Error bounds on the occupation of 16a′ in HSCa

HSCa lies in the yz plane, with z pointing from S to Ca and H on the +y side. It has S–H = 1.36 Å, S–Ca = 2.56 Å and ∠HSCa = 92°. Ĥ is the Coulomb Hamiltonian of 7 electrons (30 more are frozen) in 8 orbitals: 13a′² 14a′² 4a″² 15a′¹ of Hartree–Fock (ROHF) in cc-pVDZ, and the 4 virtual combinations closest to the ANO-RCC-MB space. Its rounded integrals define a finite-basis problem, not the continuum one. Energies are in mEh, with totals counted from E(ROHF) = −1074.920 Eh. The spin-averaged Fock levels are 13a′ −486 (68% on S), 14a′ −360 (95% on S), 4a″ −331 (96% on S), 15a′ −100 (98% on Ca), 16a′ 52 (99% on Ca), 5a″ 63 (96% on Ca), 17a′ 142 (85% on Ca) and 18a′ 414 (52% on H). Percentages are uncertified weights of orbitals on atoms and, below, of vectors in excitations i → a of the ROHF determinant (only the largest are listed).

ψ is the lowest of 1204 ²A′ states (in Cs), and A is the occupation of 16a′, the number of electrons in that orbital. Operators are projected on these states. Enclose ⟨A⟩ in ψ from the means E, a and standard deviations σ, Δ of Ĥ, A in trial states φ: Ritz vectors in the Hartree–Fock determinant's Krylov spaces. A sharp floor under the second level may be used. Bounds are rounded outwards. Widths are taken from the printed bounds; other table entries, intermediate steps and diagnostics use unrounded values.

As an exception, ratios quoted in the text come from the printed numbers. Bounds on sin θ are rounded up, and the worst-case cos θ down.

The one-electron matrix of A has the rounded eigenvalues 0 (×7), 1. Filling the unrounded ones from either end with 4 up spins and 3 down spins gives A₋ = 0 ≤ A ≤ A₊ = 2. The determinant is an eigenstate of A, with Δ = 0, and its σ² = 128² is 79% 13a′² → 18a′². The second ²A′ level (96% 15a′ → 16a′), rounded down, is β = 73. A verified Cholesky factorization of Ĥ − β plus a rank-one term proves that only ψ lies below it (this step needs the whole matrix, and is not timed below).

Write ψ = φ cos θ + χ sin θ, with χ ⊥ φ. Any admixture of levels above β adds to the spread of φ's energy, so (Temple, Eckart) tan θ ≤ σ/(β − E), which for Krylov 2 is 24.09/(73 + 14.3): at worst, sin θ = 0.2661 and cos θ = 0.9639. If B ⪰ 0 has mean b in φ, Cauchy–Schwarz gives ⟨B⟩ ≥ ⟨ψ|B|φ⟩²/b ≥ (b cos θ − Δ sin θ)²/b for a positive bracket (Weinhold). Here a = 0.001 and Δ = 0.02823. For B = A the bracket is 0.001×0.9639 − 0.02823×0.2661 = −0.007, which adds nothing to A₋. For B = 2 − A the bracket is 1.999×0.9639 − 0.02823×0.2661 = 1.919, so ⟨A⟩ ≤ 2 − 1.919²/1.999 ≈ 0.16.

The same steps for each trial state, with the milliseconds taken to find it, give:
φ | dimension | ms | E | σ | a | Δ | sin θ ≤ | lower | upper
ROHF | 1 | <0.1 | 0.0 | 128 | 0.000 | 0 | 0.870 | A₋ | 1.52
Krylov 2 | 2 | 2 | −14.3 | 24.1 | 0.001 | 0.0282 | 0.267 | A₋ | 0.16
Krylov 4 | 4 | 3 | −15.2 | 10.8 | 0.002 | 0.0508 | 0.122 | A₋ | 0.044
Krylov 6 | 6 | 5 | −15.4 | 7.63 | 0.002 | 0.0593 | 0.0861 | A₋ | 0.028
Krylov 8 | 8 | 7 | −15.4 | 3.80 | 0.002 | 0.0616 | 0.0430 | A₋ | 0.012
Krylov 12 | 12 | 9 | −15.4 | 0.987 | 0.0025 | 0.0614 | 0.0112 | 0.0012 | 0.0041
Krylov 16 | 16 | 12 | −15.4 | 0.335 | 0.00248 | 0.0615 | 0.00379 | 0.00204 | 0.00298
Krylov 24 | 24 | 17 | −15.4 | 0.0511 | 0.00251 | 0.0618 | 0.000578 | 0.00243 | 0.00258

The width at Krylov 24 is 6.0% of 0.00251, the distance from ROHF's 0 to the uncertified true 0.00251.

Diagonalization (uncertified) gives E₀ = −15.45 and ⟨A⟩ = 0.002507, and locates the slack. For some of the trial states, the table compares the bound on sin θ that an exact E₀ would allow with the true value, and then shows what the error χ is made of and how much it changes ⟨A⟩:
φ | E − E₀ | Eckart's √((E − E₀)/(β − E₀)) | true sin θ | χ | cosine of χ and (A − a)φ | linear term, sin 2θ ⟨χ, Aφ⟩ | ⟨A⟩ − a
Krylov 2 | 1.2 | 0.12 | 0.063 | 49% singles | 0.25 | 0.00088 | 0.0018
Krylov 4 | 0.23 | 0.051 | 0.032 | 79% singles | 0.14 | 0.00045 | 0.00061
Krylov 6 | 0.061 | 0.027 | 0.015 | 90% singles | 0.065 | 0.00012 | 0.00015
Krylov 8 | 0.018 | 0.015 | 0.0083 | 83% singles | 0.017 | 1.7×10⁻⁵ | 3.1×10⁻⁵
Krylov 12 | 0.0012 | 0.0038 | 0.0025 | 86% singles | 0.088 | 2.7×10⁻⁵ | 3.1×10⁻⁵

At Krylov 4, the bound on sin θ is 3.8 times the truth: it allows for an error only 88.4 above E₀, while the root-mean-square excitation is 335. For Krylov 4, (A − a)φ is 95% doubles and χ mainly singles, and taking the two as parallel overstates the linear term 7.1-fold.

With Krylov 24's sin θ ≤ 0.000578, other observables are bounded too:
observable | range | ROHF | a | Δ | lower | upper
dipole moment μ_z, Σqz over all charges q, about the centre of nuclear charge (in D) | [−72.3, 23.9] | 3.809 | 3.655 | 5.83 | 3.648 | 3.662
spatial extent, Σr² over the 7 active electrons, about the centre of nuclear charge (in a₀²) | [84, 232] | 108.777 | 108.899 | 11.2 | 108.886 | 108.913

Varying S–Ca, with new orbitals, Krylov 24 gives:
S–Ca | β − E | σ | sin θ ≤ | range | a | Δ | lower | upper
2.20 Å | 88 | 0.0400 | 0.000457 | [0, 2] | 0.00229 | 0.0561 | 0.00223 | 0.00235
2.56 Å | 88 | 0.0511 | 0.000578 | [0, 2] | 0.00251 | 0.0618 | 0.00243 | 0.00258
3.00 Å | 89 | 0.0452 | 0.000509 | [0, 2] | 0.00334 | 0.0753 | 0.00326 | 0.00342
3.50 Å | 75 | 0.184 | 0.00246 | [0, 2] | 0.0057 | 0.103 | 0.0051 | 0.0062
4.10 Å | 37 | 0.935 | 0.0254 | [0, 2] | 0.016 | 0.175 | 0.008 | 0.026

So ⟨A⟩ rises at each step from 2.20 Å to 4.10 Å.